Testing the correlations of five spins 1/2

Let Cᵢⱼ = 4⟨Sᵢ·Sⱼ⟩, with ħ = 1. Does any state have these values?
  (a) C₁₂ = −0.9, C₁₃ = −0.4, C₁₄ = −1.4, C₁₅ = −0.5, C₂₃ = −1.4, C₂₄ = −0.5, C₂₅ = −1.5, C₃₄ = −1.1, C₃₅ = −0.1, C₄₅ = −1
  (b) C₁₂ = 0.5, C₁₃ = −1.4, C₁₄ = −0.8, C₁₅ = 0.1, C₂₃ = −2.1, C₂₄ = −0.7, C₂₅ = −0.1, C₃₄ = −0.2, C₃₅ = −0.5, C₄₅ = −2.1
  (c) C₁₂ = −0.8, C₁₃ = 0, C₁₄ = 0, C₁₅ = −0.3, C₂₃ = −0.6, C₂₄ = 0, C₂₅ = −1.4, C₃₄ = −2.4, C₃₅ = 0, C₄₅ = −0.6

(a) Each lies in a pair's range, [−3, 1]. The total spin S of a group fixes Σ Sᵢ·Sⱼ over its pairs at [S(S+1) − Σ s(s+1)]/2, and two groups with largest spins a ≥ b have a scalar product of at least −b(a + 1). So sums of C have floors, which the tables test on each group of sites.

For three sites, the sum over all pairs is at least 4·(3/4 − 3·(3/4))/2, at S = 1/2. The sum from each site in turn to the rest, such as C₁₂ + C₁₃, is at least 4·(−1/2)·2.
sites | all pairs ≥ −3 | each site with the rest ≥ −4
1 2 3 | −2.7 | −1.3, −2.3, −1.8
1 2 4 | −2.8 | −2.3, −1.4, −1.9
1 2 5 | −2.9 | −1.4, −2.4, −2
1 3 4 | −2.9 | −1.8, −1.5, −2.5
1 3 5 | −1 | −0.9, −0.5, −0.6
1 4 5 | −2.9 | −1.9, −2.4, −1.5
2 3 4 | −3 | −1.9, −2.5, −1.6
2 3 5 | −3 | −2.9, −1.5, −1.6
2 4 5 | −3 | −2, −1.5, −2.5
3 4 5 | −2.2 | −1.2, −2.1, −1.1

For four sites, the sum over all pairs is at least 4·(0 − 4·(3/4))/2, at S = 0. The sum from each site in turn to the rest, such as C₁₂ + C₁₃ + C₁₄, is at least 4·(−1/2)·(5/2). The three ways of splitting them into two pairs give sums such as C₁₃ + C₁₄ + C₂₃ + C₂₄, of at least 4·(−1)·2.
sites | all pairs ≥ −6 | each site with the rest ≥ −5 | two against two ≥ −8
1 2 3 4 | −5.7 | −2.7, −2.8, −2.9, −3 | −3.7, −4.8, −2.9
1 2 3 5 | −4.8 | −1.8, −3.8, −1.9, −2.1 | −3.8, −2.9, −2.9
1 2 4 5 | −5.8 | −2.8, −2.9, −2.9, −3 | −3.9, −2.9, −4.8
1 3 4 5 | −4.5 | −2.3, −1.6, −3.5, −1.6 | −3.1, −3, −2.9
2 3 4 5 | −5.6 | −3.4, −2.6, −2.6, −2.6 | −3.2, −5, −3

For five sites, the sum over all pairs is at least 4·(3/4 − 5·(3/4))/2, at S = 1/2. The sum from each site in turn to the rest, such as C₁₂ + C₁₃ + C₁₄ + C₁₅, is at least 4·(−1/2)·3.
sites | all pairs ≥ −6 | each site with the rest ≥ −6
1 2 3 4 5 | −8.8 | −3.2, −4.3, −3, −4, −3.1

So no state has them: C₁₂ + C₁₃ + C₁₄ + C₁₅ + C₂₃ + C₂₄ + C₂₅ + C₃₄ + C₃₅ + C₄₅ = −0.9 − 0.4 − 1.4 − 0.5 − 1.4 − 0.5 − 1.5 − 1.1 − 0.1 − 1 = −8.8 is 47% beyond its floor.

(b) Each lies in a pair's range, [−3, 1].

sites | all pairs ≥ −3 | each site with the rest ≥ −4
1 2 3 | −3 | −0.9, −1.6, −3.5
1 2 4 | −1 | −0.3, −0.2, −1.5
1 2 5 | 0.5 | 0.6, 0.4, 0
1 3 4 | −2.4 | −2.2, −1.6, −1
1 3 5 | −1.8 | −1.3, −1.9, −0.4
1 4 5 | −2.8 | −0.7, −2.9, −2
2 3 4 | −3 | −2.8, −2.3, −0.9
2 3 5 | −2.7 | −2.2, −2.6, −0.6
2 4 5 | −2.9 | −0.8, −2.8, −2.2
3 4 5 | −2.8 | −0.7, −2.3, −2.6

sites | all pairs ≥ −6 | each site with the rest ≥ −5 | two against two ≥ −8
1 2 3 4 | −4.7 | −1.7, −2.3, −3.7, −1.7 | −5, −2.6, −1.8
1 2 3 5 | −3.5 | −0.8, −1.7, −4, −0.5 | −3.5, −2, −1.5
1 2 4 5 | −3.1 | −0.2, −0.3, −3.6, −2.1 | −1.5, −2.2, −2.5
1 3 4 5 | −4.9 | −2.1, −2.1, −3.1, −2.5 | −1.4, −3.6, −4.8
2 3 4 5 | −5.7 | −2.9, −2.8, −3, −2.7 | −1.5, −4.5, −5.4

sites | all pairs ≥ −6 | each site with the rest ≥ −6
1 2 3 4 5 | −7.3 | −1.6, −2.4, −4.2, −3.8, −2.6

So no state has them: C₁₂ + C₁₃ + C₁₄ + C₁₅ + C₂₃ + C₂₄ + C₂₅ + C₃₄ + C₃₅ + C₄₅ = 0.5 − 1.4 − 0.8 + 0.1 − 2.1 − 0.7 − 0.1 − 0.2 − 0.5 − 2.1 = −7.3 is 22% beyond its floor.

(c) Each lies in a pair's range, [−3, 1].

sites | all pairs ≥ −3 | each site with the rest ≥ −4
1 2 3 | −1.4 | −0.8, −1.4, −0.6
1 2 4 | −0.8 | −0.8, −0.8, 0
1 2 5 | −2.5 | −1.1, −2.2, −1.7
1 3 4 | −2.4 | 0, −2.4, −2.4
1 3 5 | −0.3 | −0.3, 0, −0.3
1 4 5 | −0.9 | −0.3, −0.6, −0.9
2 3 4 | −3 | −0.6, −3, −2.4
2 3 5 | −2 | −2, −0.6, −1.4
2 4 5 | −2 | −1.4, −0.6, −2
3 4 5 | −3 | −2.4, −3, −0.6

sites | all pairs ≥ −6 | each site with the rest ≥ −5 | two against two ≥ −8
1 2 3 4 | −3.8 | −0.8, −1.4, −3, −2.4 | −0.6, −3.8, −3.2
1 2 3 5 | −3.1 | −1.1, −2.8, −0.6, −1.7 | −2.3, −1.7, −2.2
1 2 4 5 | −3.1 | −1.1, −2.2, −0.6, −2.3 | −1.7, −1.7, −2.8
1 3 4 5 | −3.3 | −0.3, −2.4, −3, −0.9 | −2.7, −3.3, −0.6
2 3 4 5 | −5 | −2, −3, −3, −2 | −3.8, −5, −1.2

sites | all pairs ≥ −6 | each site with the rest ≥ −6
1 2 3 4 5 | −6.1 | −1.1, −2.8, −3, −3, −2.3

So no state has them: C₁₂ + C₁₃ + C₁₄ + C₁₅ + C₂₃ + C₂₄ + C₂₅ + C₃₄ + C₃₅ + C₄₅ = −0.8 − 0.3 − 0.6 − 1.4 − 2.4 − 0.6 = −6.1 is 1.7% beyond its floor.